Barta's rule for the t–J model on the complete bipartite graph of 2 + 3 sites

The bonds ⟨ij⟩ are 1–3, 1–4, 1–5, 2–3, 2–4, 2–5. N electrons, at most one to a site, hop with amplitude −t and interact by Σ J(Sᵢ·Sⱼ − nᵢnⱼ/4). Does Barta's rule, that E₀ ≥ min Hψ/ψ for positive ψ, apply to the lowest level E₀ of the sector named? Enclose that level.
  (a) N = 4; t = 3; J = 2; Sᶻ = 0; even under the site swap (1 2)(3 4), odd under the site swap (1 2) and even under ↑ ↔ ↓
  (b) N = 4; t = 1; J = 4; Sᶻ = 0; even under the site swap (1 2)(3 4), odd under the site swap (1 2) and even under ↑ ↔ ↓

Bounds are rounded outwards (lower ones down, upper ones up). Percentages come from the rounded numbers as printed.

(a) Label an empty site 0, and order the creation operators by site, ↑ before ↓. A symmetry relabels them, and reordering gives a sign. The amplitudes (with their weights) are ψ₁ on ↑↑↓↓0 (2), ψ₂ on ↑↑↓0↓ (4), ψ₃ on ↑↓↑↓0 (4), ψ₄ on ↑↓↑0↓ (8), ψ₅ on ↑0↑↓↓ (8), ψ₆ on ↑0↓↓↑ (4). The weight w counts the configurations that share an amplitude, up to a sign. H is symmetric for the squared norm Σ wψ², and ⟨H⟩ = Σ wψ(Hψ)/Σ wψ². Now
  (Hψ)₁ = −4ψ₁ + 4ψ₃ − 6ψ₆
  (Hψ)₂ = −4ψ₂ + 4ψ₄ + 6ψ₅
  (Hψ)₃ = 2ψ₁ − 2ψ₃ − 6ψ₅
  (Hψ)₄ = 2ψ₂ − 2ψ₄ + 3ψ₅ + 3ψ₆
  (Hψ)₅ = 3ψ₂ − 3ψ₃ + 3ψ₄ − ψ₅ + ψ₆
  (Hψ)₆ = −3ψ₁ + 6ψ₄ + 2ψ₅ − 2ψ₆
The rule needs every off-diagonal element of H to be negative or zero. Around ψ₄ → ψ₂ → ψ₅ → ψ₄ the elements are 2, 6, 3. An odd number are positive, and changing the signs of amplitudes keeps the elements' product. So they cannot all be made negative, and the rule does not apply.

For an upper bound, ψ = (12, 6, −6, −3, −4, 8) has Hψ = (−120, −60, 60, 30, 39, −78) and ⟨H⟩ = (−2880 − 1440 − 1440 − 720 − 1248 − 2496)/(288 + 144 + 144 + 72 + 128 + 256) = −426/43 ≤ −9.9069. Yet (3, 1, 3, 2, 1, 1) goes to (−6, 10, −6, 4, 0, 3), from which the rule would give the false E₀ ≥ −2.

Making every off-diagonal element negative can only lower E₀, as replacing ψ by |ψ| shows, and then the rule holds. That matrix maps (6, 5, 4, 4, 4, 5) to (−70, −60, −44, −45, −48, −60), so E₀ ≥ −12. Completing squares keeps the signs:
  ⟨ψ|H + 10|ψ⟩ = (4/3)(3ψ₁ + 2ψ₃ − 3ψ₆)² + (8/3)(3ψ₂ + 2ψ₄ + 3ψ₅)² + (4/15)(10ψ₃ − 9ψ₅ + 3ψ₆)² + (2/15)(20ψ₄ + 3ψ₅ + 9ψ₆)² + (2/85)(29ψ₅ + 17ψ₆)² + (92/17)ψ₅² ≥ 0,
so E₀ ≥ −10.

Hence −10 ≤ E₀ ≤ −9.9069, a gap of 1.6% of the trial energy's depth below the best unsymmetrized configuration (at −4). Numerically (uncertified) E₀ ≈ −9.9083, so the lower bound has 98% of the slack.

(b) Now
  (Hψ)₁ = −8ψ₁ + 8ψ₃ − 2ψ₆
  (Hψ)₂ = −8ψ₂ + 8ψ₄ + 2ψ₅
  (Hψ)₃ = 4ψ₁ − 4ψ₃ − 2ψ₅
  (Hψ)₄ = 4ψ₂ − 4ψ₄ + ψ₅ + ψ₆
  (Hψ)₅ = ψ₂ − ψ₃ + ψ₄ − 2ψ₅ + 2ψ₆
  (Hψ)₆ = −ψ₁ + 2ψ₄ + 4ψ₅ − 4ψ₆
Around ψ₄ → ψ₂ → ψ₅ → ψ₄ the elements are 4, 2, 1, so again the rule does not apply.

For an upper bound, ψ = (8, 4, −4, −2, −1, 2) has Hψ = (−100, −50, 50, 25, 12, −24) and ⟨H⟩ = (−1600 − 800 − 800 − 400 − 96 − 192)/(128 + 64 + 64 + 32 + 8 + 16) = −162/13 ≤ −12.4615. Yet (3, 2, 3, 2, 1, 1) goes to (−2, 2, −2, 2, 1, 1), from which the rule would give the false E₀ ≥ −2/3.

With its off-diagonal elements made negative, H maps (12, 11, 6, 6, 3, 4) to (−152, −142, −78, −75, −37, −52), so E₀ ≥ −13. Better,
  ⟨ψ|H + 25/2|ψ⟩ = (1/9)(9ψ₁ + 16ψ₃ − 4ψ₆)² + (2/9)(9ψ₂ + 16ψ₄ + 4ψ₅)² + (2/225)(25ψ₃ − 36ψ₅ + 32ψ₆)² + (4/225)(25ψ₄ − 14ψ₅ + 18ψ₆)² + (2/5425)(384ψ₅ + 217ψ₆)² + (2404/217)ψ₅² ≥ 0,
so E₀ ≥ −25/2.

Hence −12.5 ≤ E₀ ≤ −12.4615, a gap of 0.86% of the trial energy's depth below the best unsymmetrized configuration (at −8). Numerically E₀ ≈ −12.4641, so the lower bound has 93% of the slack.